C–H stretches of dimethyl telluride with 3 quanta

In dimethyl telluride (SMILES C[Te]C), take 3 C–H bonds that share their C atom, namely those of one CH₃ group, and no other motion. With Δrᵢ a bond's extension and Morse parameters a = (1.94, 1.94, 1.93) Å⁻¹, let xᵢ = aᵢΔrᵢ ∈ ℝ, pᵢ = −i∂/∂xᵢ and yᵢ = 1 − exp(−xᵢ). Masses, angles and B3LYP/def2-SVP force constants, rounded, give in cm⁻¹

H = 68.2(p₁² + p₂²) + 67.5p₃² − 3.74p₁p₂ − 3.52(p₁p₃ + p₂p₃) + 36200(y₁² + y₂²) + 36600y₃² + 150y₁y₂ + 120(y₁y₃ + y₂y₃).

With eigenvalues E₀ ≤ E₁ ≤ … counted by multiplicity, enclose the cluster E₁₀ to E₁₉, in which the bonds share 3 quanta. All claims are about this model, not about experiment.

Bounds, including derived ones and the highest Ritz value, are rounded outwards (lower ones down, upper ones up), and the fraction paid for each cross term is rounded up. Percentages come from the printed numbers.

Uncoupled, the Morse levels are 3142.509(v + ½) − 68.2(v + ½)² for bonds 1, 2 and 3143.565(v + ½) − 67.5(v + ½)² for bond 3. In products of those states the cluster's diagonal energies are 13273.4 for |300⟩, |030⟩; 13546.7 for |210⟩, |120⟩; 13549.1 for |201⟩, |021⟩; 13685.7 for |111⟩; 13552.9 for |102⟩, |012⟩; 13284.9 for |003⟩. Moving one quantum gives elements such as ⟨300|H|210⟩ = −60.0, ⟨300|H|201⟩ = −57.5, ⟨210|H|201⟩ = −35.7, ⟨210|H|120⟩ = −69.4 and ⟨210|H|111⟩ = −48.7; for harmonic bonds 1 and 2 with a single quantum it would be −1.87·23.04 + 75/23.04 = −39.8, where 23.04 is √(36200/68.2). The eigenvalues of this block are the usual local-mode estimate, and are not bounds.

To count levels, pay for each cross term out of its two squares (2|ab| ≤ a² + b²). That leaves (0.946, 0.946, 0.948) of the pᵢ² terms and (0.995, 0.995, 0.996) of the yᵢ² terms, so H is at least a sum of Morse oscillators with levels 3048.833(v + ½) − 64.5172(v + ½)² for bonds 1, 2 and 3054.613(v + ½) − 63.99(v + ½)² for bond 3. It gives E₁₀ ≥ 12900.1, which is 330 too low. But it has just 20 states with at most 3 quanta, and the lowest of the others, |040⟩, proves E₂₀ ≥ 15432.8.

That is 1694 above the highest Ritz value in those 20 products, 13738.75, so Temple's inequality, with that Ritz vector's variance, gives E₁₉ ≥ 13730.91. For the other levels it would divide by spacings inside the cluster. Lehmann's method needs only the outer gap: if (H − λ)(H − 15432.8) is negative on a j-dimensional space, then E_(20−j) > λ. The table gives the distance between Lehmann's and Ritz's bounds before rounding (but with their floating-point margins), for three levels and for the widest in the cluster, which is also given relative to the cluster's spread of 506.

quanta in the basis | functions | E₀ | E₁₀ | E₁₉ | widest | widest/spread | time
≤ 3 | 20 | 0.0038 | 10 | 7.8 | 15 | 3.0% | 60 ms
≤ 5 | 56 | 4.6×10⁻⁵ | 1.8 | 1.1 | 2.1 | 0.42% | 100 ms
≤ 7 | 120 | 1.7×10⁻⁶ | 0.030 | 0.022 | 0.032 | 0.0063% | 200 ms
≤ 9 | 220 | 8.5×10⁻⁷ | 0.0011 | 0.00062 | 0.0012 | 0.00024% | 900 ms

The best enclosures are 4662.57340 ≤ E₀ ≤ 4662.57341 and the following. The last column is the Ritz state's weight on products with all quanta in one bond, uncertified.

level | enclosure | block's eigenvalue | which is | weight
E₁₀ | [13230.1892, 13230.1903] | 13233.59 | too high | 0.80
E₁₁ | [13247.1773, 13247.1785] | 13250.28 | too high | 0.92
E₁₂ | [13255.8276, 13255.8288] | 13258.88 | too high | 0.91
E₁₃ | [13429.7327, 13429.7339] | 13433.55 | too high | 0.20
E₁₄ | [13501.2724, 13501.2735] | 13504.49 | too high | 0.05
E₁₅ | [13505.1146, 13505.1156] | 13508.34 | too high | 0.05
E₁₆ | [13613.3366, 13613.3374] | 13615.28 | too high | 0.03
E₁₇ | [13614.8485, 13614.8493] | 13616.87 | too high | 0.03
E₁₈ | [13653.1876, 13653.1882] | 13654.93 | too high | 1×10⁻⁷
E₁₉ | [13736.4041, 13736.4048] | 13738.53 | too high | 0.01

The same calculation encloses the lower clusters. The lowest 3 levels of a cluster span [109.88, 109.89] with 1 quantum, [64.981, 64.982] with 2 and [25.637, 25.640] with 3. So for these C–H bonds the span provably shrinks from 1 to 3 quanta.

Gaps and ratios use the printed bounds unless stated. Intermediate decimals and uncertified values are each rounded from full precision.